A particle in a polyiamond of 27 triangles

·· ▲A ▼B ▲C ▼D ▲E ▼F ·· ··
▲G ▼H ▲I ▼J ▲K ▼L ▲M ▼N ▲O
▼P ▲Q ▼R ▲S ▼T ▲U ▼V ·· ··
▲W ▼X ▲Y ·· ▲Z ▼a ·· ·· ··

These equilateral triangles of side 1 are joined along their common edges. Bound the lowest eigenvalue λ₁ of the continuum −∇² with hard walls. How fast do the bounds converge?

Bounds are rounded outwards (lower ones down, upper ones up), and the tabulated levels μ are rounded down. Gaps and errors come from the printed numbers.

The area is 27√3/4, so Faber–Krahn gives λ₁ ≥ 1.554. Along the three lattice directions, chord lengths ℓ are at most (5, 4, 4) in J; (5, 4, 3) in I and K; (4, 4, 3) in C, Q, R, T and U. Each chord costs at least π²/ℓ², |∇ψ|² is 2/3 of the three squared derivatives' sum, and no triangle, listed or not, has a smaller Σ1/ℓ² than the first, so λ₁ ≥ (2π²/3)(1/25 + 1/16 + 1/16) ≥ 1.085.

Crouzeix–Raviart functions are linear on each triangle and match only at edge midpoints. Their lowest level μ obeys μu = 16u − 4s, where s sums u over the other edges of an edge's two triangles. By Collatz–Wielandt, the largest s/u for any positive u on the 31 inner edges bounds μ from below:

edge | u | s | s/u ≤
AB | 22 | 35 + 41 = 76 | 3.455
AH | 35 | 22 + 34 + 66 = 122 | 3.486
BC | 41 | 22 + 45 + 77 = 144 | 3.513
CD | 45 | 41 + 77 + 39 = 157 | 3.489
CJ | 77 | 41 + 45 + 89 + 96 = 271 | 3.520
DE | 39 | 45 + 29 + 62 = 136 | 3.488
EF | 29 | 39 + 62 = 101 | 3.483
EL | 62 | 39 + 29 + 87 + 62 = 217 | 3.500
GH | 34 | 35 + 18 + 66 = 119 | 3.500
GP | 18 | 34 + 29 = 63 | 3.500
HI | 66 | 35 + 34 + 89 + 74 = 232 | 3.516
IJ | 89 | 77 + 66 + 74 + 96 = 313 | 3.517
IR | 74 | 66 + 89 + 53 + 52 = 260 | 3.514
JK | 96 | 77 + 89 + 87 + 85 = 338 | 3.521
KL | 87 | 62 + 96 + 85 + 62 = 305 | 3.506
KT | 85 | 96 + 87 + 56 + 59 = 298 | 3.506
LM | 62 | 62 + 87 + 31 + 37 = 217 | 3.500
MN | 31 | 62 + 37 + 9 = 108 | 3.484
MV | 37 | 62 + 31 + 36 = 129 | 3.487
NO | 9 | 31 | 3.445
PQ | 29 | 18 + 53 + 31 = 102 | 3.518
QR | 53 | 74 + 29 + 31 + 52 = 186 | 3.510
QX | 31 | 29 + 53 + 13 + 13 = 108 | 3.484
RS | 52 | 74 + 53 + 56 = 183 | 3.520
ST | 56 | 85 + 52 + 59 = 196 | 3.500
TU | 59 | 85 + 56 + 36 + 30 = 207 | 3.509
UV | 36 | 37 + 59 + 30 = 126 | 3.500
Ua | 30 | 59 + 36 + 9 = 104 | 3.467
WX | 13 | 31 + 13 = 44 | 3.385
XY | 13 | 31 + 13 = 44 | 3.385
Za | 9 | 30 | 3.334

So μ ≥ 16 − 4×169/48 = 23/12, from JK. Liu's bound 1/λ₁ ≤ 1/μ + (0.1893h)² allows for what such functions miss on triangles of side h. With h = 1 it gives λ₁ ≥ 1.793. From above, take a continuous piecewise linear ψ with these values on the lattice with h = 1/2, where dots lie on the wall:

         ·   ·   ·   ·   ·   ·   ·
       ·   6   9   9   7   3   ·
     ·   8  14  16  15  10   ·   ·   ·
   ·   7  14  19  19  15   9   3   1   ·
 ·   4  11  15  17  16  12   6   ·   ·   ·
   ·   5   8  10  10   9   6   ·
     ·   3   ·   ·   ·   3   ·
   ·   1   1   ·   ·   1   ·
 ·   ·   ·   ·   ·   ·   ·

With Σψ² = 3894 and Σψψ′ = 10049 over neighbouring pairs, λ₁ ≤ 32(11682 − 10049)/(11682 + 10049) ≤ 2.405. On finer meshes, the same two methods give:

h | edges | μ | lower | upper | gap/upper | time
1/2 | 143 | 2.12575 | 2.0860 | 2.3929 | 13% | 8 ms
1/4 | 610 | 2.1883 | 2.1776 | 2.2861 | 4.7% | 10 ms
1/8 | 2516 | 2.21320 | 2.21046 | 2.25097 | 1.8% | 40 ms
1/16 | 10216 | 2.223253 | 2.22256 | 2.23845 | 0.71% | 0.5 s (also bounding λ₂ to λ₅)

Given λ₂ ≥ 4.49 from the last mesh, Lehmann–Goerisch with 2405 quartic functions narrows this to 2.230403 ≤ λ₁ ≤ 2.230472.

Against λ₁ ≈ 2.23044, halving h divides the lower bound's error by 2.73, 2.64 and 2.54 in turn, and the upper bound's by 2.92, 2.71 and 2.56. The widest corners are 300°, where ψ grows as r^(3/5), so the factor should tend to 2^(6/5) = 2.30 rather than 4.